A particle in a polyiamond of 40 triangles

·· ▲A ▼B ▲C ·· ·· ·· ··
▲D ▼E ▲F ▼G ▲H ▼I ▲J ▼K
▼L ▲M ▼N ▲O ▼P ▲Q ▼R ··
▲S ▼T ▲U ▼V ▲W ▼X ▲Y ··
▼Z ▲a ▼b ▲c ▼d ▲e ▼f ▲g
▲h ▼i ▲j ▼k ▲l ▼m ▲n ··

These equilateral triangles of side 1 are joined along their common edges. Bound the lowest eigenvalue λ₁ of the continuum −∇² with hard walls. Then enclose the next levels.

Bounds are rounded outwards (lower ones down, upper ones up), and the tabulated levels μ are rounded down. Gaps and ratios come from the printed bounds.

The area is 10√3, so Faber–Krahn gives λ₁ ≥ 1.048. Along the three lattice directions, chord lengths ℓ are at most (6, 5, 4) in O, V, W and d; (5, 5, 4) in H, P, Q, U, X, b, c and k; (6, 4, 4) in F and N. Each chord costs at least π²/ℓ², |∇ψ|² is 2/3 of the three squared derivatives' sum, and no triangle, listed or not, has a smaller Σ1/ℓ² than the first, so λ₁ ≥ (2π²/3)(1/36 + 1/25 + 1/16) ≥ 0.8571.

Crouzeix–Raviart functions are linear on each triangle and match only at edge midpoints. Their lowest level μ obeys μu = 16u − 4s, where s sums u over the other edges of an edge's two triangles. By Collatz–Wielandt, the largest s/u for any positive u on the 50 inner edges bounds μ from below:

edge | u | s | s/u ≤
AB | 8 | 19 + 10 = 29 | 3.625
AE | 19 | 8 + 21 + 41 = 70 | 3.685
BC | 10 | 8 + 28 = 36 | 3.600
CG | 28 | 10 + 48 + 46 = 104 | 3.715
DE | 21 | 19 + 16 + 41 = 76 | 3.620
DL | 16 | 21 + 37 = 58 | 3.625
EF | 41 | 19 + 21 + 48 + 63 = 151 | 3.683
FG | 48 | 28 + 41 + 63 + 46 = 178 | 3.709
FN | 63 | 41 + 48 + 64 + 81 = 234 | 3.715
GH | 46 | 28 + 48 + 33 + 60 = 169 | 3.674
HI | 33 | 46 + 60 + 16 = 122 | 3.697
HP | 60 | 46 + 33 + 80 + 64 = 223 | 3.717
IJ | 16 | 33 + 9 + 17 = 59 | 3.688
JK | 9 | 16 + 17 = 33 | 3.667
JR | 17 | 16 + 9 + 38 = 63 | 3.706
LM | 37 | 16 + 64 + 57 = 137 | 3.703
MN | 64 | 63 + 37 + 57 + 81 = 238 | 3.719
MT | 57 | 37 + 64 + 40 + 71 = 212 | 3.720
NO | 81 | 63 + 64 + 80 + 92 = 299 | 3.692
OP | 80 | 60 + 81 + 92 + 64 = 297 | 3.713
OV | 92 | 81 + 80 + 89 + 91 = 341 | 3.707
PQ | 64 | 60 + 80 + 38 + 60 = 238 | 3.719
QR | 38 | 17 + 64 + 60 = 141 | 3.711
QX | 60 | 64 + 38 + 75 + 44 = 221 | 3.684
ST | 40 | 57 + 19 + 71 = 147 | 3.675
SZ | 19 | 40 + 29 = 69 | 3.632
TU | 71 | 57 + 40 + 89 + 77 = 263 | 3.705
UV | 89 | 92 + 71 + 77 + 91 = 331 | 3.720
Ub | 77 | 71 + 89 + 56 + 70 = 286 | 3.715
VW | 91 | 92 + 89 + 75 + 82 = 338 | 3.715
WX | 75 | 60 + 91 + 82 + 44 = 277 | 3.694
Wd | 82 | 91 + 75 + 73 + 64 = 303 | 3.696
XY | 44 | 60 + 75 + 28 = 163 | 3.705
Yf | 28 | 44 + 41 + 19 = 104 | 3.715
Za | 29 | 19 + 56 + 32 = 107 | 3.690
ab | 56 | 77 + 29 + 32 + 70 = 208 | 3.715
ai | 32 | 29 + 56 + 14 + 20 = 119 | 3.719
bc | 70 | 77 + 56 + 73 + 54 = 260 | 3.715
cd | 73 | 82 + 70 + 54 + 64 = 270 | 3.699
ck | 54 | 70 + 73 + 28 + 29 = 200 | 3.704
de | 64 | 82 + 73 + 41 + 39 = 235 | 3.672
ef | 41 | 28 + 64 + 39 + 19 = 150 | 3.659
em | 39 | 64 + 41 + 23 + 17 = 145 | 3.718
fg | 19 | 28 + 41 = 69 | 3.632
hi | 14 | 32 + 20 = 52 | 3.715
ij | 20 | 32 + 14 + 28 = 74 | 3.700
jk | 28 | 54 + 20 + 29 = 103 | 3.679
kl | 29 | 54 + 28 + 23 = 105 | 3.621
lm | 23 | 39 + 29 + 17 = 85 | 3.696
mn | 17 | 39 + 23 = 62 | 3.648

So μ ≥ 16 − 4×212/57 = 64/57, from MT. Liu's bound 1/λ₁ ≤ 1/μ + (0.1893h)² allows for what such functions miss on triangles of side h. With h = 1 it gives λ₁ ≥ 1.079. From above, take a continuous piecewise linear ψ with these values on the lattice with h = 1/2, where dots lie on the wall:

         ·   ·   ·
       ·   2   2   ·
     ·   3   5   4   ·   ·   ·   ·   ·
   ·   4   8   9   8   5   3   1   ·
 ·   3   8  12  13  11   7   3   ·
   ·   6  12  16  16  12   6   ·
     ·  10  16  18  16  10   ·
   ·   7  14  18  18  14   7   ·
 ·   4  10  15  17  15  11   5   ·
   ·   6  11  14  14  11   6   2   ·
     ·   6   9  10   9   6   ·   ·   ·
   ·   2   4   5   5   4   2   ·
 ·   ·   ·   ·   ·   ·   ·   ·   ·

With Σψ² = 6064 and Σψψ′ = 16679 over neighbouring pairs, λ₁ ≤ 32(18192 − 16679)/(18192 + 16679) ≤ 1.389. On finer meshes, the same two methods give:

h | edges | μ | lower | upper | gap/upper | time
1/2 | 220 | 1.2699 | 1.255 | 1.382 | 9.2% | 20 ms
1/4 | 920 | 1.299 | 1.295 | 1.337 | 3.1% | 30 ms
1/8 | 3760 | 1.309 | 1.308 | 1.323 | 1.1% | 90 ms
1/16 | 15200 | 1.3131 | 1.3128 | 1.3177 | 0.37% | 2.0 s (also bounding λ₂ to λ₉)

The finest mesh also proves λ₂ ≥ ρ = 2.62. For a normalized trial state u of energy Λ < ρ and a field σ with div σ = −Λu, let η² = ∫|σ − ∇u|². Lehmann–Goerisch gives 1/λ₁ ≤ 1/Λ + ρη²/(Λ²(ρ − Λ)).

degree | triangles | η² | lower | upper Λ | gap/upper | time
2 | 160 | 0.0081 | 1.305 | 1.322 | 1.3% | 10 ms
4 | 160 | 0.0017 | 1.3129 | 1.3164 | 0.27% | 20 ms
2 | 260, graded | 0.0012 | 1.3139 | 1.3164 | 0.19% | 20 ms
4 | 360, graded | 8.6×10⁻⁶ | 1.315258 | 1.315276 | 0.0014% | 50 ms

With λ₆ ≥ 7.2 and five trial states of degree 4, the matrix form of the same bound gives:

level | Liu, h = 1/16 | lower | upper | upper over λ₁'s
2 | 2.627 | 2.63208 | 2.63213 | 2.00
3 | 3.830 | 3.84002 | 3.84012 | 2.92
4 | 4.673 | 4.68340 | 4.68357 | 3.56
5 | 5.299 | 5.31094 | 5.31108 | 4.04